Which occupied and virtual blocks of T1 and T2 matter: 7 electrons in 7 orbitals of the propargyl radical with its C2–C3 bond stretched to 2.65 Å

The propargyl radical (C₃H₃, SMILES C#C[CH2], with its heavy atoms numbered from the left), with its C2–C3 bond stretched from 1.35 to 2.65 Å. It lies in the yz plane. Bond lengths in Å: C1–C2 1.22. We keep 7 electrons in 7 localized ROHF/cc-pVDZ orbitals of the doublet, and freeze the other 14. Filled in the mean field: 1 = σ(C2–C3), 2 = πx(C1–C2), 3 = πy(C1–C2). Half filled: 4 = px(C3). Empty: 5 = σ*(C2–C3), 6 = πy*(C1–C2), 7 = πx*(C1–C2).

H = Σ h_pq E_pq + ½ Σ (pq|rs)(E_pq E_rs − δ_qr E_ps), where E_pq = a_p†a_q + b_p†b_q, and a and b annihilate up and down electrons. Our bounds are for this finite model, defined by these rounded integrals, with h_pq = h_qp, (pq|rs) = (qp|rs) = (rs|pq) and all others zero. Repulsion integrals under 2 were replaced by their mean field. All energies are in millihartree.
h11 = −2467, h22 = −2472, h33 = −2472, h44 = −1709, h55 = −2110, h66 = −2201, h77 = −2202, h15 = −324, h24 = 18, h27 = 193, h36 = 192, h47 = 14
(11|11) = 473, (11|22) = 317, (11|33) = 317, (11|44) = 312, (11|55) = 433, (11|66) = 352, (11|77) = 352, (22|22) = 475, (22|33) = 436, (22|44) = 158, (22|55) = 259, (22|66) = 445, (22|77) = 480, (33|33) = 475, (33|44) = 157, (33|55) = 259, (33|66) = 480, (33|77) = 445, (44|44) = 577, (44|55) = 449, (44|66) = 164, (44|77) = 166, (55|55) = 513, (55|66) = 284, (55|77) = 285, (66|66) = 515, (66|77) = 474, (77|77) = 514
(12|12) = 18, (13|13) = 18, (14|14) = 11, (15|15) = 150, (16|16) = 33, (17|17) = 33, (23|23) = 20, (25|25) = 8, (26|26) = 13, (27|27) = 134, (35|35) = 8, (36|36) = 134, (37|37) = 13, (45|45) = 25, (56|56) = 16, (57|57) = 16, (67|67) = 20
(11|15) = 68, (11|24) = 2, (11|27) = −97, (11|36) = −97, (11|47) = 2, (22|15) = 100, (22|24) = −12, (22|27) = 3, (22|36) = 2, (22|47) = −6, (33|15) = 100, (33|24) = −10, (33|27) = 2, (33|36) = 3, (33|47) = −6, (44|15) = −129, (44|24) = 12, (44|27) = −28, (44|36) = −28, (44|47) = 15, (55|15) = −46, (55|24) = 6, (55|27) = −70, (55|36) = −71, (55|47) = 8, (66|15) = 118, (66|24) = −10, (66|27) = −5, (66|36) = −6, (66|47) = −6, (77|15) = 118, (77|24) = −11, (77|27) = −7, (77|36) = −5, (77|47) = −7
(12|14) = 3, (12|17) = −23, (12|25) = 11, (12|45) = −2, (12|57) = −16, (13|16) = −23, (13|35) = 11, (13|56) = −16, (14|17) = −3, (14|45) = −16, (14|57) = −2, (15|24) = −6, (15|27) = −44, (15|36) = −44, (15|47) = −5, (16|35) = −14, (16|56) = 23, (17|25) = −14, (17|45) = 2, (17|57) = 23, (23|67) = 17, (24|27) = −4, (24|36) = −3, (25|57) = −10, (26|37) = 13, (27|36) = 107, (27|47) = −5, (35|56) = −10, (36|47) = −4, (45|57) = 2

We want the energy E of the lowest doublet to within 1, using only some blocks of the three-index conditions. A block takes each factor from one class of the mean field's orbitals: occupied (o), {1,2,3}; singly occupied (s), {4}; virtual (v), {5,6,7}. The variational 2-RDM (two-electron reduced density matrix) lower bound, or bootstrap, is a semidefinite program. Its unknowns are the one- and two-body moments (expectation values), and it minimizes ⟨H⟩ under conditions that the true state meets. The moments that it finds, the minimizer, need not be those of any state. They can be taken real, and averaged over spin rotations and the changes of orbitals' signs that leave H unchanged. For an open shell, averaging over rotations makes the program smaller but the bound weaker. We start with the sum rules ⟨N⟩ = 7, ⟨E_pq N⟩ = 7⟨E_pq⟩ and ⟨S²⟩ = ¾, and with ⟨O†O⟩ ≥ 0 for every O that removes two electrons (the P condition), adds two (Q) or moves one (G). At each step we try further conditions, shortlist them, and from that list keep the cheapest that meets the target, or else the cheapest that gains at least two thirds as much as the best. A new block can be a matrix of its own, or share one with other blocks, which adds the entries between them. If it joins the last matrix that we kept, we count only the rise in cost.

For orbital 1, say, α1 = a1†a1, β1 = b1†b1, α1′ = 1 − α1, n1 = E11, m1 = 2 − n1, q1 = n1 − 1, S1 is its spin, and z1, s1 and d1 project on zero, single and double occupation. A configuration lists the number of electrons in each orbital. The upper bound comes from a trial state, here the lowest doublet eigenvector, at −9819.67. Its main configurations, with their weights rounded down, are 2221000 82.8%, 0221200 5.9%, 1221100 3.3%, 2111011 1.8%, 2021002 1.5%, 2201020 1.5%. Numbers are computed in floating point unless they are called proved. Proved bounds are rounded outwards. Unproved energies and gains can be off by 1 in their last digit, as we round them so that they add up. Working uses the printed numbers, an expectation value given without working uses the unrounded moments, and a 0 may be a small number rounded.

Step 1. P, Q and G give −9840.01, which leaves a gap of 20.34. We show a few of the moments, rounded, in units of 10⁻³. We mostly pick ones that differ a lot from the trial state's, or that a test below depends on.
moment | meaning | trial state | minimizer
n5 | electrons in σ*(C2–C3) | 182 | 241
q4 | excess electrons in px(C3) | 0 | −10
m1q4 | holes in σ(C2–C3) times excess electrons in px(C3) | 0 | −56
S3·S4 | spin correlation of πy(C1–C2) and px(C3) | 0 | 20
S4·S7 | spin correlation of px(C3) and πx*(C1–C2) | −2 | −20
E51² | a pair from σ(C2–C3) to σ*(C2–C3) | −475 | −515
E72E63 | electrons from πx(C1–C2) to πx*(C1–C2) and from πy(C1–C2) to πy*(C1–C2) | −273 | −322
Against the trial state, the minimizer changes the terms of H that move no electrons by +15.2. Among the others, it saves most on moving two electrons from πx(C1–C2) and πy(C1–C2) to πy*(C1–C2) and πx*(C1–C2) (−10.1), then a pair from σ(C2–C3) to σ*(C2–C3) (−6.1), then a pair from πy(C1–C2) to πy*(C1–C2) (−3.6).

To find the numbered tests, we scan thousands of simple three-index inequalities at the minimizer, and pick a few that it breaks, favouring short ones with a large estimated gain.

Erdahl's T2 condition is ⟨O†O + OO†⟩ ≥ 0 for any sum O of products of a creator followed by two annihilators. The three-body terms cancel.
(1) This tests a diagonal element of T2 on σ(C2–C3) and px(C3), with u = E14a4, writing (u,v) for ⟨u†v + vu†⟩.
(u,u) = ⟨½ − ½ q4 − ½ s4 + ½ m1q4⟩ = 500 − ½(−10) − ½(986) + ½(−56) = −16, which is impossible. The trial state gives 0.2.

T1 is like T2, but for products of three annihilators.
A condition's cost is its number of Lagrange multipliers: one for an equation or inequality, and r(r + 1)/2 for each spin block with r rows, which makes 3724 for P, Q and G. Its least eigenvalue is that of its matrix at the current minimizer, in the moments' units, with a row for each distinct product of operators. Its gain is the rise in the bound when we add it and solve again.
condition | cost | least eigenvalue | gain
T1 on ooo | 37 | 824 | 0.00
T1 on oos | 51 | 421 | 0.00
T1 on oov | 423 | −14 | 6.16
T1 on oss | 6 | −3.3 | 0.02
T1 on osv | 216 | −15 | 0.13
T1 on ovv | 423 | −17 | 1.67
T1 on ssv | 6 | −17 | 0.79
T1 on svv | 51 | 413 | 0.00
T1 on vvv | 37 | 821 | 0.00
T2 on o†oo | 423 | 2.4 | 0.00
T2 on o†os | 216 | −11 | 0.29
T2 on o†ov | 1863 | −8.8 | 0.51
T2 on o†ss | 6 | −15 | 0.43
T2 on o†sv | 216 | 395 | 0.00
T2 on o†vv | 423 | 802 | 0.00
T2 on s†oo | 51 | 408 | 0.00
T2 on s†os | 27 | 466 | 0.00
T2 on s†ov | 216 | −13 | 0.07
T2 on s†ss | 1 | 495 | 0.00
T2 on s†sv | 27 | 480 | 0.00
T2 on s†vv | 51 | 430 | 0.00
T2 on v†oo | 423 | 801 | 0.00
T2 on v†os | 216 | 410 | 0.00
T2 on v†ov | 1863 | −11 | 4.86
T2 on v†ss | 6 | 0.02 | 0.00
T2 on v†sv | 216 | −5.5 | 0.01
T2 on v†vv | 423 | −1.4 | 0.03
We keep T1 on oov, and the gap falls to 14.18.

Step 2.
moment | meaning | trial state | minimizer
m1n5 | holes in σ(C2–C3) times electrons in σ*(C2–C3) | 311 | 359
S2·S4 | spin correlation of πx(C1–C2) and px(C3) | 0 | −17
S3·S4 | spin correlation of πy(C1–C2) and px(C3) | 0 | 20
E51 | an electron from σ(C2–C3) to σ*(C2–C3) | −109 | −96
E41E54 | electrons from σ(C2–C3) to px(C3) and from px(C3) to σ*(C2–C3) | 280 | 342

(2) This tests the amplitude for moving an electron from σ(C2–C3) to σ*(C2–C3) with the T2 operators u = a4†a1a5, v = b4†a1b1 and w = b4†a5b5.
(u,u) = ⟨α1α4′α5 + α1′α4α5′⟩ = ⟨¼ m1 + ¼ n5 + ¼ m1q4 − ¼ m1n5 − ¼ q4n5 − ⅓ S1·S4 + ⅓ S1·S5 − ⅓ S4·S5⟩ = 15
(v,v) = ⟨α1β1β4′ + α1′β1′β4⟩ = ⟨½ − ½ m1 − ½ q4 + z1 + ½ m1q4⟩ = 478
(w,w) = ⟨β4′α5β5 + β4α5′β5′⟩ = ⟨½ + ½ q4 − ½ n5 + d5 − ½ q4n5⟩ = 477
(u,v) = ⟨a5†b4†b1a4⟩ = ⟨⅙ E51 + ⅙ E51q4 + ⅓ E41E54⟩ = 100
(u,w) = ⟨−a4†b5†b4a1⟩ = ⟨−⅙ E51 − ⅙ E51q4 − ⅓ E41E54⟩ = −100
(v,w) = ⟨a5†b5†b1a1⟩ = ⟨½ E51²⟩ = −248
For O = 7u − v + w, (O,O) = 49(15) + 478 + 477 − 14(100) + 14(−100) − 2(−248) = −614, which is impossible. The trial state gives 280.

(3) This tests the amplitude for moving an electron from σ(C2–C3) to σ*(C2–C3) with the T2 operators u = E45a1, v = E41a1 and w = E45a5.
(u,u) = ⟨½ m1 + ½ n5 + ½ m1q4 − ½ m1n5 − ½ q4n5 − 2 S4·S5⟩ = 1
(v,v) = ⟨½ − ½ m1 − ½ q4 + z1 + ½ m1q4⟩ = 478
(w,w) = ⟨½ + ½ q4 − ½ n5 + d5 − ½ q4n5⟩ = 477
(u,v) = ⟨½ E51 − ½ E51m1 + ½ E41E54⟩ = 103
(u,w) = ⟨−½ E51 + ½ E51n5 − ½ E51q4 − ½ E41E54⟩ = −108
(v,w) = ⟨½ E51²⟩ = −248
For O = 6u − v + w, (O,O) = 36(1) + 478 + 477 − 12(103) + 12(−108) − 2(−248) = −1045, which is impossible. The trial state gives 471.

From here on we list a block on its own only if its least eigenvalue is negative, and among the six lowest for single blocks. We try only a few shared matrices: up to five that add a block to the last matrix that we kept and, from step 3, up to two that pair new blocks of the other type, T1 or T2. Where there are more to choose from, we compare their least eigenvalues, and favour low ones. We solve with 31 conditions, and list 11.
condition | cost | least eigenvalue | gain
T1 on oss | 6 | −4.8 | 0.06
T1 on osv | 216 | −13 | 0.11
T1 on ovv | 423 | −12 | 0.72
T2 on o†os | 216 | −8.8 | 0.23
T2 on s†ov | 216 | −11 | 0.08
T2 on v†ov | 1863 | −3.7 | 0.40
T1 on oov and oss in one matrix | 87 | −5.0 | 0.08
T1 on oov and osv in one matrix | 783 | −16 | 0.89
T1 on oov and ovv in one matrix | 1233 | −13 | 2.46
T1 on oov and ssv in one matrix | 87 | −1.8 | 0.01
T1 on oov and vvv in one matrix | 262 | −3.8 | 0.83
The last addition has cut the gain of T2 on v†ov from 4.86 to 0.40. We keep T1 on oov and ovv in one matrix, and the gap falls to 11.72.

Step 3. The unit is now 10⁻⁴.
moment | meaning | trial state | minimizer
m1n5 | holes in σ(C2–C3) times electrons in σ*(C2–C3) | 3106 | 3560
S2·S4 | spin correlation of πx(C1–C2) and px(C3) | −4 | −148
S3·S4 | spin correlation of πy(C1–C2) and px(C3) | −5 | 176
E41E54 | electrons from σ(C2–C3) to px(C3) and from px(C3) to σ*(C2–C3) | 2796 | 3324
E72E63 | electrons from πx(C1–C2) to πx*(C1–C2) and from πy(C1–C2) to πy*(C1–C2) | −2729 | −2989

(4) This tests the amplitude for moving an electron from σ(C2–C3) to σ*(C2–C3) with the T1 operators u = a1b4a5, v = a1b1a4 and w = a4a5b5.
(u,u) = ⟨α1β4α5 + α1′β4′α5′⟩ = ⟨¼ m1 + ¼ n5 − ¼ m1q4 − ¼ m1n5 + ¼ q4n5 − ⅓ S1·S4 + ⅓ S1·S5 − ⅓ S4·S5⟩ = 106
(v,v) = ⟨α1β1α4 + α1′β1′α4′⟩ = ⟨½ − ½ m1 + ½ q4 + z1 − ½ m1q4⟩ = 4889
(w,w) = ⟨α4α5β5 + α4′α5′β5′⟩ = ⟨½ − ½ q4 − ½ n5 + d5 + ½ q4n5⟩ = 4683
(u,v) = ⟨a5†b4†b1a4⟩ = ⟨⅙ E51 + ⅙ E51q4 + ⅓ E41E54⟩ = 957
(u,w) = ⟨−a4†b5†b4a1⟩ = ⟨−⅙ E51 − ⅙ E51q4 − ⅓ E41E54⟩ = −957
(v,w) = ⟨a5†b5†b1a1⟩ = ⟨½ E51²⟩ = −2485
For O = 7u − v + w, (O,O) = 49(106) + 4889 + 4683 − 14(957) + 14(−957) − 2(−2485) = −7060, which is impossible. The trial state gives 2791.

(5) This tests the amplitude for moving an electron from σ(C2–C3) to σ*(C2–C3) with the T2 operators u = E45a1, v = E41a1 and w = E75a1.
(u,u) = ⟨½ m1 + ½ n5 + ½ m1q4 − ½ m1n5 − ½ q4n5 − 2 S4·S5⟩ = 7
(v,v) = ⟨½ − ½ m1 − ½ q4 + z1 + ½ m1q4⟩ = 4705
(w,w) = ⟨n5 − ½ m1n5 + ½ m1n7 − ½ n5n7 − 2 S5·S7⟩ = 456
(u,v) = ⟨½ E51 − ½ E51m1 + ½ E41E54⟩ = 961
(u,w) = ⟨½ E74m1 + E54E75⟩ = 244
(v,w) = ⟨½ E41E57⟩ = 0
For O = 4u − v − w, (O,O) = 16(7) + 4705 + 456 − 8(961) − 8(244) + 2(0) = −4367, which is impossible. The trial state gives 2497.

We solve with 32 conditions, and list 13.
condition | cost | least eigenvalue | gain
T1 on osv | 216 | −127 | 0.23
T1 on ssv | 6 | −59 | 0.22
T2 on o†os | 216 | −64 | 0.03
T2 on o†ss | 6 | −30 | 0.04
T2 on s†ov | 216 | −122 | 0.10
T2 on v†sv | 216 | −62 | 0.04
T1 on oov, ovv and oos in one matrix | 591 | −20 | 0.34
T1 on oov, ovv and oss in one matrix | 168 | −17 | 0.11
T1 on oov, ovv and osv in one matrix | 1350 | −159 | 1.23
T1 on oov, ovv and ssv in one matrix | 168 | −64 | 0.29
T1 on oov, ovv and vvv in one matrix | 487 | −46 | 0.73
T2 on v†os and v†sv in one matrix | 837 | −182 | 0.66
T2 on o†sv and v†sv in one matrix | 837 | −182 | 0.72
We keep T1 on oov, ovv and osv in one matrix, and the gap falls to 10.49.

Step 4.
moment | meaning | trial state | minimizer
m1q4 | holes in σ(C2–C3) times excess electrons in px(C3) | 0 | −224
q4n5 | excess electrons in px(C3) times electrons in σ*(C2–C3) | 0 | −278
E51q4 | an electron from σ(C2–C3) to σ*(C2–C3), times excess electrons in px(C3) | 2 | 49
E61E53 | electrons from σ(C2–C3) to πy*(C1–C2) and from πy(C1–C2) to σ*(C2–C3) | 1007 | 1340
E72E63 | electrons from πx(C1–C2) to πx*(C1–C2) and from πy(C1–C2) to πy*(C1–C2) | −2729 | −2946
Against the trial state, the minimizer changes the terms of H that move no electrons by +12.0. Among the others, it saves most on moving two electrons from πx(C1–C2) and πy(C1–C2) to πy*(C1–C2) and πx*(C1–C2) (−5.2), then two electrons from σ(C2–C3) and πy(C1–C2) to σ*(C2–C3) and πy*(C1–C2) (−3.6), then an electron from σ(C2–C3) to σ*(C2–C3) (−3.1).

(6) This tests the amplitude for moving an electron from σ(C2–C3) to σ*(C2–C3) with the T1 operators u = a4b4a5 and v = a1a4b4.
(u,u) = ⟨α4β4α5 + α4′β4′α5′⟩ = ⟨½ − ½ q4 − ½ s4 + ½ q4n5⟩ = 5000 − ½(−45) − ½(9902) + ½(−278) = −67.5, which is already impossible
(v,v) = ⟨α1α4β4 + α1′α4′β4′⟩ = ⟨½ + ½ q4 − ½ s4 − ½ m1q4⟩ = 5000 + ½(−45) − ½(9902) − ½(−224) = 138.5
(u,v) = ⟨−a5†a1 + a5†a1α4 + a5†a1β4⟩ = ⟨½ E51q4⟩ = ½(49) = 24.5
For O = 5u − v, (O,O) = 25(−67.5) + 138.5 − 10(24.5) = −1794, which is impossible. The trial state gives 50.

We solve with 31 conditions, and list 11.
condition | cost | least eigenvalue | gain
T1 on ssv | 6 | −67 | 0.36
T2 on o†ss | 6 | −41 | 0.09
T2 on v†ov | 1863 | −23 | 0.19
T2 on v†sv | 216 | −15 | 0.00
T1 on oov, ovv, osv and oos in one matrix | 780 | −114 | 0.88
T1 on oov, ovv, osv and oss in one matrix | 222 | −16 | 0.09
T1 on oov, ovv, osv and ssv in one matrix | 222 | −92 | 0.72
T1 on oov, ovv, osv and svv in one matrix | 780 | −126 | 1.04
T1 on oov, ovv, osv and vvv in one matrix | 640 | −45 | 0.86
T2 on s†sv and v†ov in one matrix | 2295 | −126 | 1.24
T2 on o†sv and v†sv in one matrix | 837 | −102 | 0.40
The last addition has raised the gain of T1 on ssv from 0.22 to 0.36. We keep T1 on oov, ovv, osv and vvv in one matrix, and the gap falls to 9.63.

Step 5.
moment | meaning | trial state | minimizer
s4 | px(C3) singly occupied | 9995 | 9889
m1n5 | holes in σ(C2–C3) times electrons in σ*(C2–C3) | 3106 | 3401
q4n5 | excess electrons in px(C3) times electrons in σ*(C2–C3) | 0 | −280
E51 | an electron from σ(C2–C3) to σ*(C2–C3) | −1095 | −989
E62E73 | electrons from πx(C1–C2) to πy*(C1–C2) and from πy(C1–C2) to πx*(C1–C2) | 399 | 216

(7) This tests the amplitude for moving an electron from σ(C2–C3) to σ*(C2–C3) with the T1 operators u = a1b4a5, v = a1a4b5 and w = a4a5b5.
(u,u) = ⟨α1β4α5 + α1′β4′α5′⟩ = ⟨¼ m1 + ¼ n5 − ¼ m1q4 − ¼ m1n5 + ¼ q4n5 − ⅓ S1·S4 + ⅓ S1·S5 − ⅓ S4·S5⟩ = 121
(v,v) = ⟨α1α4β5 + α1′α4′β5′⟩ = ⟨¼ m1 + ¼ n5 − ¼ m1q4 − ¼ m1n5 + ¼ q4n5 + ⅓ S1·S4 − ⅓ S1·S5 − ⅓ S4·S5⟩ = 46
(w,w) = ⟨α4α5β5 + α4′α5′β5′⟩ = ⟨½ − ½ q4 − ½ n5 + d5 + ½ q4n5⟩ = 4681
(u,v) = ⟨−a4†b5†b4a5⟩ = ⟨⅔ S4·S5⟩ = 33
(u,w) = ⟨−a4†b5†b4a1⟩ = ⟨−⅙ E51 − ⅙ E51q4 − ⅓ E41E54⟩ = −915
(v,w) = ⟨a5†a1 − a5†a1α4 − a5†a1β5⟩ = ⟨⅓ E51 − ½ E51n5 − ⅙ E51q4 + ⅙ E41E54⟩ = −8
For O = 5u − v + w, (O,O) = 25(121) + 46 + 4681 − 10(33) + 10(−915) − 2(−8) = −1712, which is impossible. The trial state gives 2004.

We solve with 30 conditions, and list 10.
condition | cost | least eigenvalue | gain
T1 on ssv | 6 | −46 | 0.20
T2 on o†ss | 6 | −14 | 0.01
T2 on v†ov | 1863 | −8.3 | 0.04
T1 on oov, ovv, osv, vvv and ooo in one matrix | 705 | −7.9 | 0.23
T1 on oov, ovv, osv, vvv and oos in one matrix | 855 | −104 | 0.87
T1 on oov, ovv, osv, vvv and oss in one matrix | 246 | −8.3 | 0.06
T1 on oov, ovv, osv, vvv and ssv in one matrix | 246 | −74 | 0.54
T1 on oov, ovv, osv, vvv and svv in one matrix | 855 | −117 | 0.91
T2 on o†os and o†sv in one matrix | 837 | −144 | 0.74
T2 on o†os and v†os in one matrix | 837 | −119 | 0.53
We keep T2 on o†os and o†sv in one matrix, and the gap falls to 8.89.

Step 6.
moment | meaning | trial state | minimizer
m1q4 | holes in σ(C2–C3) times excess electrons in px(C3) | 0 | −182
q4n5 | excess electrons in px(C3) times electrons in σ*(C2–C3) | 0 | −237
E51 | an electron from σ(C2–C3) to σ*(C2–C3) | −1095 | −1008
E41E54 | electrons from σ(C2–C3) to px(C3) and from px(C3) to σ*(C2–C3) | 2796 | 3349
E72E63 | electrons from πx(C1–C2) to πx*(C1–C2) and from πy(C1–C2) to πy*(C1–C2) | −2729 | −2953

(8) This tests the amplitude for moving an electron from σ(C2–C3) to σ*(C2–C3) with the T1 operators u = a1b4a5, v = a1b1a4 and w = a4a5b5.
(u,u) = ⟨α1β4α5 + α1′β4′α5′⟩ = ⟨¼ m1 + ¼ n5 − ¼ m1q4 − ¼ m1n5 + ¼ q4n5 − ⅓ S1·S4 + ⅓ S1·S5 − ⅓ S4·S5⟩ = 197
(v,v) = ⟨α1β1α4 + α1′β1′α4′⟩ = ⟨½ − ½ m1 + ½ q4 + z1 − ½ m1q4⟩ = 4817
(w,w) = ⟨α4α5β5 + α4′α5′β5′⟩ = ⟨½ − ½ q4 − ½ n5 + d5 + ½ q4n5⟩ = 4632
(u,v) = ⟨a5†b4†b1a4⟩ = ⟨⅙ E51 + ⅙ E51q4 + ⅓ E41E54⟩ = 954
(u,w) = ⟨−a4†b5†b4a1⟩ = ⟨−⅙ E51 − ⅙ E51q4 − ⅓ E41E54⟩ = −954
(v,w) = ⟨a5†b5†b1a1⟩ = ⟨½ E51²⟩ = −2362
For O = 8u − v + w, (O,O) = 64(197) + 4817 + 4632 − 16(954) + 16(−954) − 2(−2362) = −3747, which is impossible. The trial state gives 2725.

We solve with 28 conditions, and list 10.
condition | cost | least eigenvalue | gain
T1 on ssv | 6 | −59 | 0.34
T2 on o†ss | 6 | −31 | 0.08
T2 on v†ov | 1863 | −0.16 | 0.00
T2 on o†os, o†sv and o†ov in one matrix | 4293 | −13 | 0.07
T2 on o†os, o†sv and o†ss in one matrix | 114 | −59 | 0.24
T2 on o†os, o†sv and v†os in one matrix | 1026 | −112 | 0.92
T2 on o†os, o†sv and v†ov in one matrix | 4293 | −20 | 0.19
T2 on o†os, o†sv and v†sv in one matrix | 1026 | −55 | 0.47
T1 on oos and ssv in one matrix | 84 | −78 | 0.45
T1 on ssv and svv in one matrix | 84 | −74 | 0.43
The last addition has raised the gain of T1 on ssv from 0.20 to 0.34. We keep T2 on o†os, o†sv and v†os in one matrix, and the gap falls to 7.97.

Step 7.
moment | meaning | trial state | minimizer
s4 | px(C3) singly occupied | 9995 | 9911
q4n5 | excess electrons in px(C3) times electrons in σ*(C2–C3) | 0 | −232
E72² | a pair from πx(C1–C2) to πx*(C1–C2) | −2705 | −2910
E14E54 | electrons from px(C3) to σ(C2–C3) and from px(C3) to σ*(C2–C3) | 0 | 52
E72E63 | electrons from πx(C1–C2) to πx*(C1–C2) and from πy(C1–C2) to πy*(C1–C2) | −2729 | −2961
Against the trial state, the minimizer changes the terms of H that move no electrons by +9.3. Among the others, it saves most on moving two electrons from πx(C1–C2) and πy(C1–C2) to πy*(C1–C2) and πx*(C1–C2) (−5.2), then a pair from πx(C1–C2) to πx*(C1–C2) (−2.7), then two electrons from σ(C2–C3) and πy(C1–C2) to σ*(C2–C3) and πy*(C1–C2) (−2.4).

(9) This tests the amplitude for moving two electrons from px(C3) to σ(C2–C3) and σ*(C2–C3) with the T1 operators u = a4b4a5 and v = a1a5b5.
(u,u) = ⟨α4β4α5 + α4′β4′α5′⟩ = ⟨½ − ½ q4 − ½ s4 + ½ q4n5⟩ = 5000 − ½(−20) − ½(9911) + ½(−232) = −61.5, which is already impossible
(v,v) = ⟨α1α5β5 + α1′α5′β5′⟩ = ⟨½ m1 + d5 − ½ m1n5⟩ = ½(1816) + 678 − ½(3145) = 13.5
(u,v) = ⟨−a1†b5†b4a4⟩ = ⟨−½ E14E54⟩ = −½(52) = −26
For O = 2u + v, (O,O) = 4(−61.5) + 13.5 + 4(−26) = −336.5, which is impossible. The trial state gives 16.

We solve with 27 conditions, and list 9.
condition | cost | least eigenvalue | gain
T1 on ssv | 6 | −61 | 0.34
T2 on o†ss | 6 | −35 | 0.09
T2 on o†os, o†sv, v†os and o†ov in one matrix | 5508 | −27 | 0.16
T2 on o†os, o†sv, v†os and o†ss in one matrix | 168 | −92 | 0.33
T2 on o†os, o†sv, v†os and v†ov in one matrix | 5508 | −21 | 0.25
T2 on o†os, o†sv, v†os and v†ss in one matrix | 168 | −25 | 0.02
T2 on o†os, o†sv, v†os and v†sv in one matrix | 1431 | −52 | 0.40
T1 on oos and ssv in one matrix | 84 | −86 | 0.46
T1 on ssv and svv in one matrix | 84 | −85 | 0.46
We keep T1 on ssv, and the gap falls to 7.63.

We stop here, at our limit of seven steps.

T2′ extends T2 by letting each of its two squares add its own single annihilators, on any of the same orbitals, to O.
These seven additions cost 5515, and fall short of the target. Leaving out each matrix in turn would lose 10.33, 1.80 and 0.34. For comparison, P, Q and G would leave 6.35 with all of T1 at a cost of 6958, or 1.37 with all of T2′ at a cost of 74781.

For the member of the multiplet with Sz = S, which S₊ annihilates, instead of the average over rotations, P, Q and G alone would cost 10675 and leave an energy gap of 14.31.

For the conditions that we kept, the Lagrange multipliers write H as a constant plus terms with nonnegative expectation values (a sum-of-squares certificate, too long to print). Rounding them and the trial state, checking in exact arithmetic and rounding the result outwards proves −9827.30 ≤ E ≤ −9819.66.
Evaluating the certificate in the trial state shows where the remaining gap is, rounded so as to add up: 0.78 in P, 0.52 in Q, 3.70 in G, 2.10 in T1 on oov, ovv, osv and vvv in one matrix, 0.51 in T2 on o†os, o†sv and v†os in one matrix and 0.02 in T1 on ssv.